Randomly cut springs in a harmonic star lattice: the zero-point energy

Atoms of mass 1 on the infinite star lattice (the 3.12.12 tiling, whose triangles are joined by link bonds) have one displacement x each. A site has 2 triangle bonds and 1 link bond. A bond costs ½K(x_i − x_j)², with K = 2 (triangle) and 1 (link). Independently, with probability 1/3, each link bond is removed.
Bound the quantum ground-state energy per atom, e, with ħ = 1.

Bounds and ranges, including those in percent, are rounded outwards (lower ends down, upper ends up). Gaps and other percentages come from the printed bounds.

Let ξ = 1 or 0 be the factor on a link bond's stiffness, so that ξ_k = ⟨ξᵏ⟩ = 2/3 for every k ≥ 1. With D the force-constant matrix in mass-weighted coordinates, e = ½ tr √D per atom. This is 1.030761 to 1.030804 if every ξ = 1, and 0.816496 to 0.816499 if every ξ = 0. It is jointly concave in the ξ's and, as a trace norm, jointly convex in their square roots. By Jensen's inequality, the uniform crystal with ξ = 2/3 gives e ≤ 0.9844, and that with ξ = 4/9 = ⟨√ξ⟩² gives e ≥ 0.9483. Raising one ξ lowers D^(−1/2), and with it the slope of e in any other, so e is also concave in the probability. Two pure domains thus give e ≥ 2/3 × 1.030761 + 1/3 × 0.816496 ≥ 0.9593.

At most μ₀ = 1 mode per atom can have ω > 0. The moments μ_k = tr Dᵏ per atom are sums over closed walks on the springs. Staying on one has the weight K(1/m_i + 1/m_j), and stepping to another at the same atom ±K/m. Using one link bond j times brings a factor ξ_j:
μ₁ = 4 + ξ₁ = 14/3
μ₂ = 24 + 8ξ₁ + 2ξ₂ = 92/3
μ₃ = 144 + 72ξ₁ + 24ξ₂ + 4ξ₃ = 632/3
μ₄ = 864 + 576ξ₁ + 256ξ₂ + 16ξ₁² + 64ξ₃ + 8ξ₄ = 13264/9

Now 2e sums ω over the modes, and μ_k sums ω²ᵏ. By Hölder's inequality, e ≤ ½√(μ₀μ₁) ≤ 1.0802 and e ≥ ½√(μ₁³/μ₂) ≥ 0.9102. Polynomials that are nonnegative for ω ≥ 0 and have no odd power beyond ω, summed over the modes, do better:
(ω − 1)²(ω − 2.5)²(ω² + 7ω + 14.75) = ω⁶ − 17ω⁴ + 138.1875ω² − 214.375ω + 92.1875 ≥ 0, so 428.75e ≤ 92.1875μ₀ + 138.1875μ₁ − 17μ₂ + μ₃, or e ≤ 0.9946.
ω(ω − 2)²(ω − 2.5)²(404ω³ + 3636ω² + 11821ω + 14580) = 404ω⁸ − 8682ω⁶ + 72845.25ω⁴ − 360575ω² + 364500ω ≥ 0, so 729000e ≥ 360575μ₁ − 72845.25μ₂ + 8682μ₃ − 404μ₄, or e ≥ 0.9360.

Such polynomials with n double roots need the moments up to μ_2n, and the best roots are Gauss nodes. The moments are exact, from an expansion in the fluctuations of ξ with the listed number of terms.
n | μ_2n/μ_(2n−1) | terms | e ≥ | e ≤ | gap/upper bound | seconds from n − 1 to n
2 | 7.00 | 18 | 0.939 | 0.991 | 5.2% | 0.002
3 | 7.19 | 48 | 0.9610 | 0.9815 | 2.1% | 0.002
4 | 7.35 | 118 | 0.9635 | 0.9765 | 1.3% | 0.002
5 | 7.48 | 277 | 0.9673 | 0.9751 | 0.80% | 0.003
6 | 7.58 | 632 | 0.9680 | 0.9739 | 0.61% | 0.003
8 | 7.71 | 3199 | 0.9695 | 0.9729 | 0.35% | 0.01
10 | 7.79 | 15534 | 0.97020 | 0.97242 | 0.23% | 0.05
12 | 7.83 | 74237 | 0.97054 | 0.97215 | 0.17% | 0.3
14 | 7.86 | 347441 | 0.97074 | 0.97197 | 0.13% | 2
16 | 7.88 | 1605183 | 0.97086 | 0.97184 | 0.10% | 13
In all, 0.97086 ≤ e ≤ 0.97184.

The random mixture lies 1.1% to 1.4% above two pure domains. At other probabilities, with n = 15:
probability | μ₁ | μ₂ | e ≥ | e ≤ | excess over domains
0.1 | 4.9 | 33 | 1.013891 | 1.014149 | 0.44% to 0.48%
0.25 | 4.75 | 31.5 | 0.98696 | 0.98764 | 0.99% to 1.07%
0.5 | 4.5 | 29 | 0.93596 | 0.93783 | 1.3% to 1.6%
0.75 | 4.25 | 26.5 | 0.87832 | 0.87969 | 0.9% to 1.2%
0.9 | 4.1 | 25 | 0.84162 | 0.84195 | 0.44% to 0.49%